An electron and a repulsive charge in a 135° sector with a Robin wall: Temple and Lehmann bounds

In effective atomic units, H = −½∇² + 1/r acts in the 2D continuum region r < 1, 0 < φ < 3π/4, with ∂ψ/∂r = ½ψ at r = 1 and ψ = 0 on the flat part of the boundary. The wave function is regular at r = 0. Enclose E, the lowest level with the angular factor sin(4φ/3). Levels are counted within that sector.

Bounds, including intermediate ones, are rounded outwards (lower ones down, upper ones up). Gaps and percentages come from the printed numbers.

If E < ρ ≤ E₂, the second level, then (H − E)(H − ρ) ≥ 0. That gives Temple's E ≥ ⟨H⟩ − variance/(ρ − ⟨H⟩) whenever ⟨H⟩ < ρ. Since 1/r ≥ 1, and the second level without it is at least 16.28, E₂ ≥ 17.28. Rounding down, take ρ = 17.

The angular factor is an eigenfunction of the angular Laplacian with eigenvalue −16/9. Put r = x and write the radial function as r^(4/3) f(x). On 0 < x < 1,
  Hf = [−3x f″ − 11f′ + 6f]/(6x).
The measure is x^(11/3) dx, and f needs f′(1) = −(5/6)f(1). The first three basis functions are
  f₁ = 11 − 5x,  Hf₁ = (121/6)/x − 5
  f₂ = 17x − 11x²,  Hf₂ = −(187/6)/x + 205/3 − 11x
  f₃ = 23x² − 17x³,  Hf₃ = −322/3 + (335/2)x − 17x²
i, j | ⟨fᵢ, fⱼ⟩ | ⟨fᵢ, Hfⱼ⟩ | ⟨Hfᵢ, Hfⱼ⟩
1, 1 | 4887/476 | 15003/476 | 69127/672
1, 2 | 2133/230 | 6561/238 | 116837/1632
2, 2 | 51003/5980 | 86769/3220 | 5881843/57120
1, 3 | 50031/5980 | 379503/15640 | 151259/2856
2, 3 | 2943/377 | 308331/11960 | 964613/8211
3, 3 | 87291/12064 | 199233/7540 | 207057163/1219920

Alone, f₁ has ⟨H⟩ = 1667/543 ≈ 3.06998 and variance 0.59464. Subtracting 0.59464/13.930 ≈ 0.04269 gives E ≥ 3.0272.
The 2×2 secular equation ε² − 21.9115ε + 57.3195 ≈ 0 has roots 3.0369 and 18.875 (rounded up), so E ≤ 3.0369. Lehmann's vector, which maximizes the Temple bound, is near
  f = 3f₁ + 2f₂ = 33 + 19x − 22x²,
  Hf = −(11/6)/x + 365/3 − 22x,
with ⟨H⟩ ≈ 3.037227 and variance 0.01311. Subtracting 0.01311/13.96 ≈ 0.000939 gives E ≥ 3.036288.
The 3×3 secular equation ε³ − 66.6169ε² + 1030.56ε − 2543.18 ≈ 0 has roots 3.0367, 18.633 and 44.948 (rounded up), so E ≤ 3.0367. Lehmann's vector is near
  f = 8f₁ + 6f₂ − f₃ = 88 + 62x − 89x² + 17x³,
  Hf = −(77/3)/x + 1432/3 − (467/2)x + 17x²,
with ⟨H⟩ ≈ 3.036867 and variance 0.003215. Subtracting 0.003215/13.96 ≈ 0.000230 gives E ≥ 3.036637.

More polynomials close the gap, which is given relative to Δ = E₂ − E ≈ 15.4:
functions | Ritz upper | Temple with Ritz's vector | Lehmann lower | gap/Δ | seconds
1 | 3.070 | 3.027 | 3.027 | 0.0028 | 0.001
2 | 3.03686 | 3.03627 | 3.03630 | 3.6e-5 | 0.002
3 | 3.036688 | 3.036617 | 3.036641 | 3.1e-6 | 0.003
4 | 3.03667724 | 3.03667710 | 3.03667712 | 7.8e-9 | 0.004

The lower bound that each floor gives, with three functions (the last is min Hψ/ψ for a polynomial with one node):
floor | ρ | Lehmann
potential's minimum | 17.28 | 3.0366447
local energy | 18.4 | 3.0366716
At ρ = 17, raising the lower bound from 3.036641 to 3.03667712 closes 77% of the 3-function gap.

The sector's lowest level of H + gr² is concave in g, with slope ⟨r²⟩. Local-energy bounds put it above 3.103652 at g = 0.1, above 2.969642 at g = −0.1 and below 3.036678 at g = 0. The two chords give 0.66974 ≤ ⟨r²⟩ ≤ 0.67036.